Model of an ion on sidebands of two modes: lowest level of a sector

A doublet (σz = ±1, σ₊ = σ₋† = |↑⟩⟨↓|) couples to untruncated oscillators a and b. In units of a's quantum,
H = a†a + 1.25b†b + σz + 0.25(a²σ₊ + a†²σ₋) + 0.4(b†σ₊ + bσ₋).
Enclose the lowest energy E among the states that H connects to |0,0,↓⟩ (no quanta in a, none in b).

Bounds are rounded outwards (lower ones down, upper ones up). Gaps, misses and percentage errors come from the printed numbers.

a²σ₊ annihilates |0,0,↓⟩, and b†σ₊ and a†²σ₋ alternately generate |0,0,↓⟩, |0,1,↑⟩, |2,1,↓⟩, |2,2,↑⟩, |4,2,↓⟩, …. In this chain d(n) = ⟨n|H|n⟩ and β(n) = ⟨n−1|H|n⟩², counting sites from 0.
|2j,j,↓⟩: d(2j) = 2j + 1.25j − 1 = 3.25j − 1, β(2j) = 0.0625(2j)(2j−1).
|2j,j+1,↑⟩: d(2j+1) = 2j + 1.25(j+1) + 1 = 3.25j + 2.25, β(2j+1) = 0.16(j+1).
Thus d = −1, 2.25, 2.25, 5.5, 5.5, 8.75, 8.75, 12, … and β = 0, 0.16, 0.125, 0.32, 0.75, 0.48, 1.875, 0.64, ….

For any weight q > 0, a link can lower the energy by at most qψ(n)² + (β/q)ψ(n−1)², by a completed square. So H ≥ diag R, with R(n) = d(n) − q(n) − β(n+1)/q(n+1) and q(0) = 0. The weights q(2j) = 2j and q(2j+1) = 2.5(j+1) give
R(2j) = 3.25j − 1 − 2j − 0.064 = 1.25j − 1.064,
R(2j+1) = 3.25j + 2.25 − 2.5(j+1) − 0.0625(2j+1) = 0.625j − 0.3125.
So R = −1.064, −0.3125, 0.186, 0.3125, 1.436, … and E ≥ R(0) = −1.064.

Now keep sites 0 to 3 exact. For the tail, q(2j) = 1.25(2j) and q(2j+1) = 1.25(j+1) give
R(2j) = 3.25j − 1 − 1.25(2j) − 0.128 = 0.75j − 1.128,
R(2j+1) = 3.25j + 2.25 − 1.25(j+1) − 0.05(2j+1) = 1.9j + 0.95.
Beyond site 3, R(n) ≥ R(4) = 0.372 ≥ x = −1.0492, so there the pivots of H − x, eliminated inwards by p(n) = d(n) − x − β(n+1)/p(n+1), are at least q(n). From q(4) = 5, rounding down:
p(3): 6.5492 − 0.75/5 → 6.3992
p(2): 3.2992 − 0.32/6.3992 → 3.2491
p(1): 3.2992 − 0.125/3.2491 → 3.2607
p(0): 0.0492 − 0.16/3.2607 → 0.0001
All are positive, so E ≥ −1.0492. The state ψ = (100, −12, 1) has Σψ² = 10145 and Σdψ² = −10000 + 324 + 2.25 = −9673.75, and the links subtract 2(1200√0.16 + 12√0.125) ≥ 968.4, so ⟨H⟩ ≤ (−9673.75 − 968.4)/10145 ≤ −1.049.

The coupling lowers the level by S = d(0) − E ≈ 0.0491. Each row is a separate certificate, whose pivots keep more digits than the worked ones.
last site kept | lower (pivots) | upper (chain cut there) | gap/S | time
1 | −1.04925 | −1.04850 | 0.015 | 4 ms
2 | −1.049085 | −1.049062 | 4.7e-4 | 3 ms
3 | −1.04907076 | −1.04907055 | 4.3e-6 | 3 ms
4 | −1.0490707061 | −1.0490707029 | 6.5e-8 | 3 ms

The bound −1.064 misses by 30% of S, of which 76% is ⟨R⟩ − R(0) and 24% the dropped squares. Uncertified, ⟨a†a⟩ ≈ 3.54e-4, ⟨b†b⟩ ≈ 0.0150 and ⟨σz⟩ ≈ −0.970.

Second-order perturbation theory about site 0 gives −1 − 0.16/3.25 ≈ −1.04923077, which is too low by 0.33% of S. Fourth order adds (0.16/3.25²)(0.16/3.25 − 0.125/3.25) ≈ 0.00016313, and the sum, −1.04906764, is too high by 0.0062% of S.

With the couplings scaled by λ, new round weights, and the miss and S taken from each row's upper bound:
λ | bound from the least R | E | its miss/S
0.25 | −1.0031250 | [−1.0030763, −1.0030762] | 1.6%
0.5 | −1.012500 | [−1.012298, −1.012297] | 1.7%
1.5 | −1.1200 | [−1.1100, −1.1099] | 9.2%
2 | −1.2560 | [−1.1946, −1.1945] | 32%
3 | −1.576 | [−1.433, −1.432] | 33%